A particle in a wavy disc with the harmonics 1, 3 and 6

A hard wall follows (1.25ρ cos t, ρ sin t), with ρ = 1 + 0.2 cos t + 0.15 cos 3t + 0.02 cos 6t. Bound the lowest eigenvalue λ of the continuum −∇² inside.

Bounds, including those on the sums u and v, are rounded outwards (lower ones down, upper ones up). Percentages come from the printed bounds.

The area is 1.2893125π, so Faber–Krahn gives λ ≥ 4.485. In polar coordinates, these two sums solve −∇²ψ = k²ψ exactly, for k = 2.18 and 2.26:

u = J₀(2.18r) + 0.35 J₁(2.18r) cos θ + 0.24 J₂(2.18r) cos 2θ + 1.1 J₃(2.18r) cos 3θ − 0.83 J₄(2.18r) cos 4θ + J₅(2.18r) cos 5θ − 1.1 J₆(2.18r) cos 6θ
v = J₀(2.26r) + 0.44 J₁(2.26r) cos θ + 0.26 J₂(2.26r) cos 2θ + 0.95 J₃(2.26r) cos 3θ − 0.49 J₄(2.26r) cos 4θ + 0.42 J₅(2.26r) cos 5θ − 0.51 J₆(2.26r) cos 6θ

Along the part of the wall that symmetry doesn't repeat, with each term rounded to three decimals and left out if that gives zero:

t | r, θ | u on the wall | v on the wall
0° | 1.712, 0.0° | −0.401 + 0.014 + 0.101 + 0.454 − 0.200 + 0.103 − 0.039 = 0.032 | −0.402 − 0.007 + 0.103 + 0.402 − 0.128 + 0.049 − 0.021 = −0.004
15° | 1.604, 12.1° | −0.380 + 0.047 + 0.100 + 0.343 − 0.112 + 0.040 − 0.008 = 0.030 | −0.394 + 0.036 + 0.105 + 0.308 − 0.073 + 0.019 − 0.005 = −0.004
30° | 1.375, 24.8° | −0.259 + 0.108 + 0.076 + 0.091 + 0.017 − 0.024 + 0.011 = 0.020 | −0.294 + 0.119 + 0.082 + 0.084 + 0.011 − 0.012 + 0.006 = −0.004
45° | 1.172, 38.7° | −0.075 + 0.132 + 0.024 − 0.109 + 0.059 − 0.021 + 0.003 = 0.013 | −0.119 + 0.157 + 0.027 − 0.102 + 0.040 − 0.010 + 0.002 = −0.005
60° | 1.036, 54.2° | 0.078 + 0.112 − 0.031 − 0.181 + 0.035 − 0.002 = 0.011 | 0.033 + 0.137 − 0.035 − 0.170 + 0.023 − 0.001 = −0.013
75° | 0.963, 71.5° | 0.167 + 0.063 − 0.072 − 0.132 − 0.009 + 0.009 − 0.001 = 0.025 | 0.123 + 0.078 − 0.081 − 0.124 − 0.006 + 0.004 = −0.006
90° | 0.980, 90.0° | 0.146 − 0.092 − 0.036 + 0.002 = 0.020 | 0.102 − 0.103 − 0.024 + 0.001 = −0.024
105° | 1.074, 108.5° | 0.033 − 0.059 − 0.081 + 0.170 − 0.013 − 0.015 − 0.001 = 0.034 | −0.012 − 0.072 − 0.090 + 0.159 − 0.009 − 0.007 − 0.001 = −0.032
120° | 1.143, 125.8° | −0.044 − 0.102 − 0.034 + 0.226 + 0.049 − 0.004 = 0.091 | −0.089 − 0.122 − 0.037 + 0.210 + 0.032 − 0.002 = −0.008
135° | 1.092, 141.3° | 0.013 − 0.143 + 0.023 + 0.094 + 0.047 + 0.015 + 0.002 = 0.051 | −0.032 − 0.173 + 0.025 + 0.088 + 0.031 + 0.008 + 0.001 = −0.052
150° | 0.962, 155.2° | 0.168 − 0.181 + 0.058 − 0.043 + 0.005 + 0.005 + 0.001 = 0.013 | 0.125 − 0.223 + 0.066 − 0.040 + 0.004 + 0.002 + 0.001 = −0.065
165° | 0.865, 167.9° | 0.290 − 0.199 + 0.072 − 0.099 − 0.015 − 0.003 = 0.046 | 0.250 − 0.249 + 0.081 − 0.093 − 0.010 − 0.001 = −0.022
180° | 0.838, 180.0° | 0.325 − 0.204 + 0.075 − 0.113 − 0.020 − 0.005 − 0.001 = 0.057 | 0.286 − 0.256 + 0.085 − 0.107 − 0.014 − 0.002 = −0.008

A fine grid with a bound on the second derivative proves u ≥ 0.0096 and v ≤ −0.0035 on the whole wall. As v(0) = 1, a nodal domain of v lies inside, so λ ≤ 2.26² = 5.1076. If u were negative somewhere inside, that nodal domain would have the level 2.18², and so by Faber–Krahn an area of at least 1.216π. For r ≤ 0.3, |Jₘ(x)| ≤ (x/2)ᵐ/m! gives u ≥ J₀(0.654) − 0.135 > 0. The remaining area 1.1993125π is too small. So u is positive, and by Barta λ ≥ 2.18² = 4.7524. Linear programs for the coefficients, which must leave a margin for the gaps in the grid, give:

highest order | lower | upper | gap/upper | time
0 | 1.97 | none found | – | 0.1 s
1 | 2.92 | 6.63 | 56% | 0.3 s
2 | 3.64 | 6.28 | 42% | 0.4 s
4 | 4.82 | 5.07 | 4.9% | 0.5 s
7 | 4.88 | 5.05 | 3.4% | 0.9 s
11 | 4.944 | 4.991 | 0.94% | 1.3 s
17 | 4.956 | 4.980 | 0.48% | 1.8 s

The best lower bound, 4.956, beats Faber–Krahn by 11%.